Partition function of an Ising spin glass on the complete bipartite graph K(4,4)

Spins σ = ±1 on sites a to h have H = −ΣJσσ′ over 16 bonds.
J = 1: ag, ah, be, bf, bg, ce, cf, cg, ch, de, df, dg, dh
J = −1: ae, af, bh
Bound ln Z at kT = 2.

Bounds are rounded outwards (lower ones down, upper ones up), and the gaps between them come from the printed numbers.

As a trial state, keep only the tree ah, bf, cg, ch, de, df, dg. Correlations multiply along it, with t = tanh(1/2) = 0.4621, so the other bonds' J⟨σσ⟩ are: ae via hcgd, −t⁵; af via hcgd, −t⁵; ag via hc, t³; be via fd, t³; bg via fd, t³; bh via fdgc, −t⁵; ce via gd, t³; cf via gd, t³; dh via gc, t³. Gibbs–Bogoliubov adds (6t³ − 3t⁵)/T to 8 ln 2 + 7 ln cosh(1/2), so ln Z ≥ 6.650. Retuning the tree's correlations gives 7.029, with dg moving most, to 0.91.

If a random tree contains each bond with probability ρ, then H is the mean of tree models with couplings J/ρ, and convexity bounds ln Z from above. With the three trees
ae, ah, be, bf, bg, cg, dh
af, bg, bh, cf, de, df, dg
ae, af, ag, bh, ce, ch, de
equally likely, ln Z ≤ 8 ln 2 + (10/3) ln cosh(3/4) + (11/3) ln cosh(3/2) ≤ 9.543. Over all 4,096 spanning trees, ρ is the effective resistance: 7/16 on every bond. That gives 9.372.

Any n sites can hold Σρ ≤ n − 1, and within that limit the best ρ evens out |J|/ρ. The densest part is the whole graph, with Σ|J| = 16 for seven tree bonds. So ln Z ≤ 8 ln 2 + 7 ln cosh(8/7) ≤ 9.372, whatever the signs.

Splitting Z by the relative signs of some spins merges them into one, which feels the sum of their fields. Each line bounds one branch's ln Z with its own best ρ, after any constant ΣJσσ′/T among the merged spins.
a = c: field 2g + 2h; 7 ln 2 + 6 ln cosh(1) ≤ 7.4548
a = −c: field −2e − 2f; 7 ln 2 + 6 ln cosh(1) ≤ 7.4548
a = c = b: field e + f + 3g + h; 6 ln 2 + ln cosh(3/2) + 4 ln cosh(7/8) ≤ 6.383
a = c = −b: field −e − f + g + 3h; 6 ln 2 + ln cosh(3/2) + 4 ln cosh(7/8) ≤ 6.383
a = −c = b: field −e − f + g − h; 6 ln 2 + 5 ln cosh(4/5) ≤ 5.613
a = −c = −b: field −3e − 3f − g + h; 6 ln 2 + 2 ln cosh(3/2) + 3 ln cosh(1) ≤ 7.172
a = c = b = d: field 2e + 2f + 4g + 2h; 5 ln 2 + ln cosh(2) + 3 ln cosh(1) ≤ 6.0921
a = c = b = −d: field 2g; 5 ln 2 + ln cosh(1) ≤ 3.8996
a = c = −b = d: field 2g + 4h; 5 ln 2 + ln cosh(2) + ln cosh(1) ≤ 5.2246
a = c = −b = −d: field −2e − 2f + 2h; 5 ln 2 + 3 ln cosh(1) ≤ 4.7671
a = −c = b = d: field 2g; 5 ln 2 + ln cosh(1) ≤ 3.8996
a = −c = b = −d: field −2e − 2f − 2h; 5 ln 2 + 3 ln cosh(1) ≤ 4.7671
a = −c = −b = d: field −2e − 2f + 2h; 5 ln 2 + 3 ln cosh(1) ≤ 4.7671
a = −c = −b = −d: field −4e − 4f − 2g; 5 ln 2 + 2 ln cosh(2) + ln cosh(1) ≤ 6.5496
The table sums Z over the branches, giving each its own retuned tree for the lower bound. The spins are picked greedily for the upper bound, in an untimed search. Gaps are relative to ln Z − 8 ln 2, which by enumeration is 1.939.
spins merged | ln Z ≥ | ln Z ≤ | gap | time
ac | 7.302 | 8.148 | 44% | 0.07 s
acb | 7.368 | 7.923 | 29% | 0.1 s
acbd | 7.483 | 7.484 | 0.052% | 0.01 s

Of 36 rings of 4 bonds, 17 are frustrated. Enumeration gives the levels −10 (×6), −6 (×30), −2 (×92), 2 (×92), … and ln Z = 7.484. Bethe's choice ρ = 1 gives 7.467, which the bounds already show to be too low. At other temperatures, without branching, ln Z is bounded as follows.
T | tree ≥ | exact | reweighted ≤
8 | 5.60 | 5.67 | 5.83
4 | 5.79 | 6.05 | 6.64
1 | 11.59 | 11.88 | 16.77
1/2 | 21.40 | 21.79 | 32.70